Limits on short-range order in an alloy on the fcc lattice

The infinite fcc lattice consists of the integer points (x, y, z) with x + y + z even, with metric R² = x² + y² + z². A fraction θ of the sites hold solute atoms (n = 1), and the rest host atoms (n = 0). Each symmetry class of pairs has a mean P = ⟨nᵢnⱼ⟩ and a Warren–Cowley parameter α = (P − θ²)/(θ − θ²).

class | R² | example | pairs per site
1 | 2 | (0,0,0) to (1,1,0) | 6
2 | 4 | (0,0,0) to (2,0,0) | 3
3 | 6 | (0,0,0) to (2,1,1) | 12
5 | 10 | (0,0,0) to (3,1,0) | 12

Bound α₅ from both sides, over all arrangements with (θ, α₁, α₂, α₃) = (1/2, 0, 0.5, 0.4), (1/5, 0.3, 0.3, 0.35), (1/5, 0.35, 0.1, 0.25), (1/2, −0.3, 0.4, 0.1) or (1/6, 0.75, 0.75, 0.8).

An inequality that holds in every state of a small cluster can be averaged over all the cluster's symmetry images. That makes it a linear constraint on the moments (θ, P₁, P₂, P₃, P₅) in any configuration, periodic or not. Below, a, b, c, … are the values on a cluster's sites, in order, and brackets give the classes of their pairs. Coexisting domains of periodic structures attain any weighted mean of their moments.

For (1/2, 0, 0.5, 0.4), P = (1 + α)/4.
On the equilateral triangle a (0,0,0), b (1,1,0), c (1,0,1) [all pairs in class 1], the integer N = a+b+c has ⟨N⟩ = 3θ and ⟨N²⟩ = 3θ + 6P₁, so (N−1)(N−2) ≥ 0 gives L₁ = 1 − 3θ + 3P₁ ≥ 0.
P₁ = (3θ + L₁ − 1)/3 ≥ 1/6, so α₁ ≥ −1/3. Let I be solute atoms only where y ≡ 0 mod 2 (2-site cell, L1₀ order), with moments (1/2, 1/6, 1/2, 1/6, 1/6). Pure I attains it.
On (0,0,0), (1,1,0) [in class 1], L₂ = ⟨a(1−b)⟩ = θ − P₁ ≥ 0.
P₁ = θ − L₂ ≤ 1/2, so α₁ ≤ 1. Let II be the pure host, with moments (0, 0, 0, 0, 0). Let III be the pure solute, with moments (1, 1, 1, 1, 1). The mixture (1/2) II + (1/2) III attains it.

Now fix α₁ = 0, so that P₁ = 1/4.
Trivially P₂ ≥ 0, so α₂ ≥ −1. Let IV be solute atoms only where x + y − z ≡ 0 mod 4 (2-site cell, L1₁ order), with moments (1/2, 1/4, 0, 1/4, 1/4). Pure IV attains it.
On (0,0,0), (2,0,0) [in class 2], L₃ = ⟨b(1−a)⟩ = θ − P₂ ≥ 0.
P₂ = θ − L₃ ≤ 1/2, so α₂ ≤ 1. Let V be solute atoms only at (0,0,0), with periods (2,0,0), (0,2,0), (0,0,2) (4-site cell, L1₂ order), with moments (1/4, 0, 1/4, 0, 0). The mixture (1/3) V + (1/2) I + (1/6) III attains it.

Now fix α₂ = 0.5, so that P₁ = 1/4 and P₂ = 3/8.
On the equilateral triangle a (1,2,−1), b (0,0,0), c (2,1,1) [all pairs in class 3], (a+b+c−1)(a+b+c−2) ≥ 0 gives L₄ = 1 − 3θ + 3P₃ ≥ 0.
P₃ = (3θ + L₄ − 1)/3 ≥ 1/6, so α₃ ≥ −1/3. Let VI be solute atoms only where 3x + 3y − z ≡ 0, 2, 8 mod 12 (6-site cell, space group Cm), with moments (1/2, 1/4, 5/18, 1/6, 1/3). Let VII be solute atoms only where z ≡ 0, 1 mod 4 (4-site cell, space group P4/nmm), with moments (1/2, 1/3, 1/3, 1/6, 1/3). The mixture (7/20) I + (3/10) VI + (7/20) VII attains it.
On (0,0,0), (2,0,0), (0,1,1) [ac in class 1; ab in 2; bc in 3], (a−b+c)(a−b+c−1) ≥ 0 gives L₅ = θ + P₁ − P₂ − P₃ ≥ 0.
P₃ = θ + P₁ − P₂ − L₅ ≤ 3/8, so α₃ ≤ 1/2. Let VIII be solute atoms only where 2x + z ≡ 0, 1 mod 4 (4-site cell, chalcopyrite-like order), with moments (1/2, 1/6, 1/3, 1/3, 1/6). The mixture (1/8) II + (3/4) VIII + (1/8) III attains it.

Now fix α₃ = 0.4, so that P₁ = 1/4, P₂ = 3/8 and P₃ = 7/20.
On a (0,0,0), b (2,0,0), c (−1,1,0), d (1,1,0), e (−1,0,1), f (1,0,1), g (0,1,1), k (2,1,1), add these lines, whose means follow the arrows:
  3(a + d + f + g) → 12θ
  4(bk + ce) + 2(ad + af + ag + df + dg + fg) − 3(ac + ae + bd + bf + cg + dk + eg + fk) → −4P₁
  −3(ab + cd + ef + gk) → −12P₂
  −3(ak + bg + cf + de) → −12P₃
  4(bc + be + ck + ek) → 16P₅
Over 2⁸ states the least sum is 0, so L₆ = 3θ − P₁ − 3P₂ − 3P₃ + 4P₅ ≥ 0.
P₅ = (P₁ + 3P₂ + 3P₃ + L₆ − 3θ)/4 ≥ 37/160, so α₅ ≥ −3/40. Let IX be solute atoms only where 10x + z ≡ 0, 1, 2, 3, 4, 6, 12, 13, 14, 15 mod 20 (20-site cell, space group I-4m2), with moments (1/2, 1/3, 13/30, 1/3, 17/60). Let X be solute atoms only where x + y − z ≡ 0, 2 mod 8 (4-site cell, space group R-3m), with moments (1/2, 3/8, 1/4, 1/4, 1/8). The mixture (1/18) II + (37/60) VIII + (1/4) IX + (1/45) X + (1/18) III only reaches −13/180.
On the sites of L₆, add:
  2(b + c + e + k) + a + d + f + g → 12θ
  4(bk + ce) + 3(ac + ae + bd + bf + cg + dk + eg + fk) + 2(ag + df) − 2(ad + af + dg + fg) → 28P₁
  −3(ab + cd + ef + gk) → −12P₂
  −3(ak + bg + cf + de) → −12P₃
  −4(bc + be + ck + ek) → −16P₅
Over 2⁸ states the least sum is 0, so L₇ = 3θ + 7P₁ − 3P₂ − 3P₃ − 4P₅ ≥ 0.
P₅ = (3θ + 7P₁ − 3P₂ − 3P₃ − L₇)/4 ≤ 43/160, so α₅ ≤ 3/40. Let XI be solute atoms only where x − z ≡ 0 mod 3 (3-site cell, space group Immm), with moments (1/3, 1/18, 1/9, 1/6, 1/9). Let XII be solute atoms only where 5x − z ≡ 0, 1, 3, 10 mod 12 (12-site cell, space group Pnma), with moments (1/3, 1/18, 2/9, 1/12, 1/9). The mixture (29/520) II + (9/130) XI + (27/130) XII + (27/52) VIII + (77/520) III only reaches 4/65. These bounds on α₅ span 7.5% of a lone pair's range, −1 to 1.

For (1/5, 0.3, 0.3, 0.35), P = (1 + 4α)/25, so P₁ = 11/125, P₂ = 11/125 and P₃ = 12/125.
On a (1,1,−2), b (1,0,−1), c (0,1,−1), d (0,0,0), e (2,0,0), f (3,1,0), g (0,2,0), k (1,3,0), l (1,0,1), m (0,1,1), o (2,1,1), p (1,2,1), add:
  a + b + c + e + f + g + k + o + p → 9θ
  be + cg + op − 2(bc + eo + gp) → −3P₁
  bl + cm + de + dg + lp + mo → 6P₂
  −(ad + bg + bm + bo + ce + cl + cp + do + dp + em + ep + fl + gl + go + km) − 2(ae + ag + bf + ck + fp + ko) → −27P₃
  2(ao + ap + bk + cf + ek + fg) + al + am + df + dk + fm + kl → 18P₅
  bp + co + eg − (af + ak + fk) → 0, in a further class 4, with R² = 8
Over 2¹² states the least sum is 0, so L₈ = 3θ − P₁ + 2P₂ − 9P₃ + 6P₅ ≥ 0.
P₅ = (P₁ + 9P₃ + L₈ − 3θ − 2P₂)/6 ≥ 11/375, so α₅ ≥ −1/15. Let XIII be solute atoms only at (1,1,−2), (0,−2,0), (0,0,0), (0,−1,1), (1,1,2), (0,3,3), with periods (2,0,0), (0,4,4), (0,4,−4) (32-site cell, space group P4/mmm), with moments (3/16, 1/48, 1/12, 1/16, 0). Let XIV be solute atoms only where x + y − z ≡ 0 mod 3 (3-site cell, space group P-3m1), with moments (1/3, 1/6, 0, 1/12, 0). The mixture (736/1625) II + (264/1625) XIII + (222/1625) XIV + (243/1625) VIII + (32/325) X only reaches −9/520.
On a (0,0,−2), b (0,−1,−1), c (−3,0,−1), d (3,0,−1), e (0,1,−1), f (0,−2,0), g (−3,−1,0), k (3,−1,0), l (0,0,0), m (−3,1,0), o (3,1,0), p (0,2,0), r (0,−1,1), s (−3,0,1), t (3,0,1), u (0,1,1), v (0,0,2), add:
  2(b + c + d + e + g + k + m + o + r + s + t + u) → 24θ
  2(ab + ae + bf + ep + fr + pu + rv + uv) + cg + cm + dk + do + gs + kt + ms + ot → 24P₁
  4(al + fl + lp + lv) → 16P₂
  −(bc + bd + bg + bk + ce + de + em + eo + gr + kr + mu + ou + rs + rt + su + tu) − 2(ac + ad + ar + au + bp + bv + cl + dl + ef + ev + fg + fk + fu + gl + kl + lm + lo + ls + lt + mp + op + pr + sv + tv) → −64P₅
  2(af + ap + fv + pv) − 4(bu + er) → 0, in class 4
  bm + bo + bs + bt + cr + cu + dr + du + eg + ek + es + et + gu + ku + mr + or − (ag + ak + am + ao + cf + cp + df + dp + fs + ft + gv + kv + mv + ov + ps + pt) → 0, in a further class 7, with R² = 14
Over 2¹⁷ states the least sum is 0, so L₉ = 3θ + 3P₁ + 2P₂ − 8P₅ ≥ 0.
P₅ = (3θ + 3P₁ + 2P₂ − L₉)/8 ≤ 13/100, so α₅ ≤ 9/16. Let XV be solute atoms only at (0,0,0), (2,2,0), (1,3,0), (1,0,1), (3,2,1), (0,3,1), (1,2,3), (0,2,4), with periods (4,0,0), (2,3,3), (2,3,−3) (36-site cell, space group I4₁/acd), with moments (2/9, 1/27, 0, 1/27, 5/54). Let XVI be solute atoms only where z ≡ 0 mod 3 (3-site cell, space group I4/mmm), with moments (1/3, 1/9, 2/9, 0, 2/9). Let XVII be solute atoms only where 3x + 2y − z ≡ 0, 1, 2, 3 mod 8 (8-site cell, space group C2/c), with moments (1/2, 5/24, 1/6, 7/24, 7/24). The mixture (1087/2000) II + (27/400) XV + (117/1000) XVI + (63/250) XVII + (1/50) III only reaches 343/640. These bounds on α₅ span 50% of a lone pair's range, −1/4 to 1.

For (1/5, 0.35, 0.1, 0.25), P = (1 + 4α)/25, so P₁ = 12/125, P₂ = 7/125 and P₃ = 2/25.
On a (1,0,−1), b (0,1,−1), c (2,1,−1), d (1,2,−1), e (0,0,0), f (2,0,0), g (3,1,0), k (0,2,0), l (1,3,0), m (1,0,1), o (0,1,1), p (2,1,1), r (1,2,1), add:
  2(g + l) + a + b + c + d + m + o + p + r → 12θ
  af + bk + cg + dl + fm + gp + ko + lr − (ac + bd + cf + dk + fg + fp + kl + kr + mp + or) − 2(ab + mo) → −6P₁
  2(am + bo) + ad + bc + cp + dr + ef + ek + mr + op → 12P₂
  −(ak + ap + bf + br + ce + cm + de + do + ep + er + fo + km) − 2(ao + bm + cl + dg + gr + lp) − 3(ag + bl + gm + lo) → −36P₃
  3(al + bg + go + lm) + 2(fl + gk) + eg + el → 18P₅
  ar + bp + co + dm − 4gl → 0, in class 4
Over 2¹³ states the least sum is 0, so L₁₀ = 2θ − P₁ + 2P₂ − 6P₃ + 3P₅ ≥ 0.
P₅ = (P₁ + 6P₃ + L₁₀ − 2θ − 2P₂)/3 ≥ 8/375, so α₅ ≥ −7/60. The mixture (734/1625) II + (24/325) XIII + (498/1625) XIV + (153/1625) VIII + (24/325) X only reaches −49/520.
On the sites of L₉, add:
  12l + 3(a + f + p + v) + 2(b + c + d + e + g + k + m + o + r + s + t + u) → 48θ
  2(cg + cm + dk + do + gs + kt + ms + ot) + ab + ae + bf + ep + fr + pu + rv + uv − 2(bl + el + lr + lu) → 16P₁
  6(be + br + eu + ru) + 4(al + fl + lp + lv) + 2(cs + dt + gm + ko) → 48P₂
  −2(ac + ad + bc + bd + bg + bk + ce + de + em + eo + fg + fk + gr + kr + mp + mu + op + ou + rs + rt + su + sv + tu + tv) − 4(ar + au + bp + bv + cl + dl + ef + ev + fu + gl + kl + lm + lo + ls + lt + pr) → −112P₅
Over 2¹⁷ states the least sum is 0, so L₁₁ = 3θ + P₁ + 3P₂ − 7P₅ ≥ 0.
P₅ = (3θ + P₁ + 3P₂ − L₁₁)/7 ≤ 108/875, so α₅ ≤ 73/140. The mixture (129/250) II + (27/250) XV + (18/125) XVI + (26/125) IV + (3/125) III only reaches 39/80. These bounds on α₅ span 51% of a lone pair's range, −1/4 to 1.

For (1/2, −0.3, 0.4, 0.1), P = (1 + α)/4, so P₁ = 7/40, P₂ = 7/20 and P₃ = 11/40.
On the sites of L₆, add:
  −3(a + b + c + d + e + f + g + k) → −24θ
  ac + ad + ae + af + ag + bd + bf + bk + ce + cg + df + dg + dk + eg + fg + fk → 16P₁
  ab + cd + ef + gk → 4P₂
  ak + bg + cf + de → 4P₃
  bc + be + ck + ek → 4P₅
Over 2⁸ states the least sum is −6, so L₁₂ = 3 − 12θ + 8P₁ + 2P₂ + 2P₃ + 2P₅ ≥ 0.
P₅ = (12θ + L₁₂ − 3 − 8P₁ − 2P₂ − 2P₃)/2 ≥ 7/40, so α₅ ≥ −3/10. The mixture (3/5) VIII + (3/10) I + (1/10) IV attains it.
On a cluster of 14 sites, optimized weights (not listed), checked on all 2¹⁴ states, give L₁₃ = 14 − 48θ + 39P₁ + 6P₂ + 6P₃ − 3P₅ ≥ 0.
P₅ = (14 − 48θ + 39P₁ + 6P₂ + 6P₃ − L₁₃)/3 ≤ 23/120, so α₅ ≤ −7/30. The mixture (1/2) VIII + (3/10) I + (1/5) XVII attains it. These bounds on α₅ span 3.3% of a lone pair's range, −1 to 1. They rule out α₅ = 0.

For (1/6, 0.75, 0.75, 0.8), P = (1 + 5α)/36, so P₁ = 19/144, P₂ = 19/144 and P₃ = 5/36.
P₅ = (P₁ + 6P₃ + L₁₀ − 2θ − 2P₂)/3 ≥ 53/432, so α₅ ≥ 41/60. The mixture (331/432) II + (5/72) VIII + (1/36) IV + (1/27) X + (43/432) III attains it.
On a cluster of 18 sites, optimized weights (not listed), checked on all 2¹⁸ states, give L₁₄ = 23θ + 50P₁ + 5P₂ − 32P₃ − 46P₅ ≥ 0.
P₅ = (23θ + 50P₁ + 5P₂ − 32P₃ − L₁₄)/46 ≤ 319/2208, so α₅ ≤ 773/920. The mixture (55/72) II + (1/48) XI + (1/48) XVI + (1/12) XVII + (1/9) III only reaches 33/40. These bounds on α₅ span 13% of a lone pair's range, −1/5 to 1. They rule out α₅ = 0.

The searches whose results were kept took 7 s.